An electron and two charges in a hard spheroid

Let r₁ and r₂ be the distances from z = −0.5 and z = 0.5 on the axis. An electron is kept to r₁ + r₂ < 1.5, with ψ = 0 on the boundary and H = −½∇² + 1/r₁ − 3/r₂, in effective atomic units. Enclose E, the lowest level with L_z = 0, in the 3D continuum.

Bounds are rounded outwards (lower ones down, upper ones up), as are the least and greatest ratios before they are added. Gaps come from the printed numbers.

Removing the wall and the repulsion gives E ≥ −9/2.

With ξ, η = (r₁ ± r₂) and ψ = f(ξ)g(η), 2r₁r₂(H − ε)ψ/ψ = α(ξ) + β(η), where
  αf = (1 − ξ²)f″ − 2ξf′ − (½εξ² + 2ξ)f,
  βg = (η² − 1)g″ + 2ηg′ + (½εη² − 4η)g.
For positive f and g that vanish at the wall, min α + min β ≥ 0 proves E ≥ ε, and max α + max β ≤ 0 proves E ≤ ε, since (H − ε)ψ/ψ then has one sign (Barta). Put ξ = 1 + ½t in f and η = 1 − 2t in g, with derivatives in t from now on. When a quotient's numerator and denominator are expanded in t^j(1 − t)^(n − j), it is a weighted mean of the ratios of their coefficients.

At ε = 6.5:
  αf = −(4t + t²)f″ − (4 + 2t)f′ − (5.25 + 4.25t + 0.8125t²)f, and a finite α needs f″(1) = −(6/5)f′(1),
  f = (1 − t)(8 − 3t) = 8 − 11t + 3t²,
  α = (2 − 0.25t + 6.25t² + 2.4375t³)/(8 − 3t),
  with ratios 2/8 ≈ 0.2500, 5.75/21 ≈ 0.2738, 11.75/18 ≈ 0.6528, 10.4375/5 ≈ 2.0875.
  βg = −(t − t²)g″ − (1 − 2t)g′ − (0.75 + 5t − 13t²)g,
  g = 45 − 24t − 65t² + 36t³ + 39t⁴ − 36t⁵ + 8t⁶,
  β = (−9.75 + 5t + 39.75t² − 206t³ + 625.75t⁴ − 1068t⁵ + 1017t⁶ − 508t⁷ + 104t⁸)/(45 − 24t − 65t² + 36t³ + 39t⁴ − 36t⁵ + 8t⁶),
  with ratios −9.75/45 ≈ −0.2167, −73/336 ≈ −0.2173, −198.25/1027 ≈ −0.1930, −408.5/1662 ≈ −0.2458, −315.5/1554 ≈ −0.2030, −201/860 ≈ −0.2337, −64.25/275 ≈ −0.2336, −9.5/46 ≈ −0.2065, −0.25/3 ≈ −0.0833.
Since 0.250 − 0.246 > 0, E ≥ 6.5.

At ε = 9:
  αf = −(4t + t²)f″ − (4 + 2t)f′ − (6.5 + 5.5t + 1.125t²)f,
  f = (1 − t)(8 − 3t) = 8 − 11t + 3t²,
  α = (−8 − 6.5t + 7.5t² + 3.375t³)/(8 − 3t),
  with ratios −8/8 ≈ −1.0000, −30.5/21 ≈ −1.4524, −29.5/18 ≈ −1.6389, −3.625/5 ≈ −0.7250.
  βg = −(t − t²)g″ − (1 − 2t)g′ + (0.5 − 10t + 18t²)g,
  g = 12 + 3t − 30t² + 8t³ + 15t⁴ − 7t⁵,
  β = (3 + 7.5t − 81t² + 214t³ − 137.5t⁴ − 219.5t⁵ + 340t⁶ − 126t⁷)/(12 + 3t − 30t² + 8t³ + 15t⁴ − 7t⁵),
  with ratios 3/12 ≈ 0.2500, 28.5/87 ≈ 0.3276, 27/240 ≈ 0.1125, 26.5/323 ≈ 0.0820, 163.5/227 ≈ 0.7203, 17.5/83 ≈ 0.2108, 5.5/15 ≈ 0.3667, 0.5/1 ≈ 0.5000.
Since −0.725 + 0.721 < 0, E ≤ 9.

Polynomials fitted to flatten α and β do better, and are checked exactly. Numerical solutions guide the fits and each ε. The ranges are taken at ε ≈ E, and gaps are relative to the rise 11.3 above the free level for charge 3.
degree | range of α | range of β | lower | upper | relative gap | seconds
2 | 1.6 | 1.6 | 5 | 23 | 1.6 | 0.2
3 | 0.26 | 0.51 | 5.9 | 8.0 | 0.19 | 0.1
4 | 0.0098 | 0.086 | 6.71 | 6.97 | 0.023 | 0.2
6 | 3.7e-5 | 0.0017 | 6.8325 | 6.8369 | 3.9e-4 | 0.1
8 | 1.6e-8 | 1.4e-5 | 6.834631 | 6.834666 | 3.1e-6 | 0.2
11 | 1.1e-11 | 4.5e-8 | 6.83464862 | 6.83464874 | 1.1e-8 | 0.2
α and β approach the separation constants 0.1493 and −0.1493 (uncertified).

Varying the wall's ξ:
wall's ξ | lower | upper
1.35 | 13.6223 | 13.6224
1.5 | 6.8346 | 6.8347
1.7 | 2.1994 | 2.1995
1.9 | −0.1866 | −0.1865